Anisotropic Rabi model: which of two sectors lies lower

A doublet (σz = ±1, σ₊ = σ₋† = |↑⟩⟨↓|) couples to an untruncated oscillator a. In units of a's quantum,
H = a†a + 2.5σz + 0.6(aσ₊ + a†σ₋) + 0.4(a†σ₊ + aσ₋).
E₁ is the lowest energy among the states that H connects to |0,↓⟩ (no quanta), and E₂ the same for |0,↑⟩. Enclose E₂ − E₁.

Bounds are rounded outwards (lower ones down, upper ones up), and pivots are rounded down. Gaps come from the printed numbers.

First sector. aσ₊ annihilates |0,↓⟩, and a†σ₊ and a†σ₋ alternately generate |0,↓⟩, |1,↑⟩, |2,↓⟩, |3,↑⟩, |4,↓⟩, …. In this chain d(n) = ⟨n|H|n⟩ and β(n) = ⟨n−1|H|n⟩², counting sites from 0.
|2j,↓⟩: d(2j) = 2j − 2.5, β(2j) = 0.36(2j).
|2j+1,↑⟩: d(2j+1) = (2j+1) + 2.5 = 2j + 3.5, β(2j+1) = 0.16(2j+1).
Thus d = −2.5, 3.5, −0.5, 5.5, 1.5, 7.5, 3.5, 9.5, … and β = 0, 0.16, 0.72, 0.48, 1.44, 0.8, 2.16, 1.12, ….

Second sector. aσ₋ annihilates |0,↑⟩, and a†σ₋ and a†σ₊ alternately generate |0,↑⟩, |1,↓⟩, |2,↑⟩, |3,↓⟩, |4,↑⟩, ….
|2j,↑⟩: d(2j) = 2j + 2.5, β(2j) = 0.16(2j).
|2j+1,↓⟩: d(2j+1) = (2j+1) − 2.5 = 2j − 1.5, β(2j+1) = 0.36(2j+1).
Thus d = 2.5, −1.5, 4.5, 0.5, 6.5, 2.5, 8.5, 4.5, … and β = 0, 0.36, 0.32, 1.08, 0.64, 1.8, 0.96, 2.52, ….

In the first sector, ψ = (50, −4, 2) has Σψ² = 2520 and Σdψ² = −6250 + 56 − 2 = −6196, and the links subtract 2(200√0.16 + 8√0.72) ≥ 173.5, so ⟨H⟩ ≤ (−6196 − 173.5)/2520 ≤ −2.527. For any weight q > 0, a link can lower the energy by at most qψ(n)² + (β/q)ψ(n−1)², by a completed square. So H ≥ diag R, with R(n) = d(n) − q(n) − β(n+1)/q(n+1) and q(0) = 0. In the second sector, q(2j) = 0.625(2j) and q(2j+1) = 0.625(2j+1) give
R(2j) = 2j + 2.5 − 0.625(2j) − 0.576 = 0.75j + 1.924,
R(2j+1) = 2j − 1.5 − 0.625(2j+1) − 0.256 = 0.75j − 2.381.
Beyond site 3, R(n) ≥ R(5) = −0.881 ≥ x = −1.645, so there the pivots of H − x, eliminated inwards by p(n) = d(n) − x − β(n+1)/p(n+1), are at least q(n). From q(4) = 2.5, rounding down:
p(3): 2.145 − 0.64/2.5 → 1.889
p(2): 6.145 − 1.08/1.889 → 5.573
p(1): 0.145 − 0.32/5.573 → 0.087
p(0): 4.145 − 0.36/0.087 → 0.007
All are positive, so E₂ ≥ −1.645 > −2.527 ≥ E₁.

Conversely, for E₂, ψ = (3, −20, 2, −1) has Σψ² = 414 and Σdψ² = 22.5 − 600 + 18 + 0.5 = −559, and the links subtract 2(60√0.36 + 40√0.32 + 2√1.08) ≥ 121.41, so ⟨H⟩ ≤ (−559 − 121.41)/414 ≤ −1.643. For E₁, q(2j) = 0.8(2j) and q(2j+1) = 0.8(2j+1) give
R(2j) = 2j − 2.5 − 0.8(2j) − 0.2 = 0.4j − 2.7,
R(2j+1) = 2j + 3.5 − 0.8(2j+1) − 0.45 = 0.4j + 2.25.
Beyond site 3, R(n) ≥ R(4) = −1.9 ≥ x = −2.53, and from q(4) = 3.2:
p(3): 8.03 − 1.44/3.2 → 7.58
p(2): 2.03 − 0.48/7.58 → 1.966
p(1): 6.03 − 0.72/1.966 → 5.663
p(0): 0.03 − 0.16/5.663 → 0.001
Hence 0.882 ≤ E₂ − E₁ ≤ −1.643 + 2.53 = 0.887.

With more digits, and the two gaps' sum relative to the splitting of about 0.884:
last site kept | E₁ | E₂ | both gaps/splitting | decided | time
1 | [−2.5287, −2.5265] | [−1.84, −1.58] | 0.30 | yes | 6 ms
2 | [−2.52840, −2.52820] | [−1.6444, −1.6391] | 0.0062 | yes | 6 ms
3 | [−2.5282595, −2.5282561] | [−1.64430, −1.64362] | 7.7e-4 | yes | 8 ms
4 | [−2.52825884, −2.52825869] | [−1.643823, −1.643807] | 1.8e-5 | yes | 5 ms
So 0.884435 ≤ E₂ − E₁ ≤ 0.884452 from the last row, against 1 without the coupling. The last row's upper states have ⟨a†a⟩ ≈ 0.00684 and ⟨σz⟩ ≈ −0.990, against ⟨a†a⟩ ≈ 0.995 and ⟨σz⟩ ≈ −0.940 (uncertified).

With the couplings scaled by λ:
λ | E₂ − E₁
0.25 | [0.992, 0.993]
0.5 | [0.970, 0.971]
0.75 | [0.934, 0.935]
1 | [0.884, 0.885]
1.25 | [0.820, 0.821]
1.5 | [0.742, 0.743]
2 | [0.550, 0.551]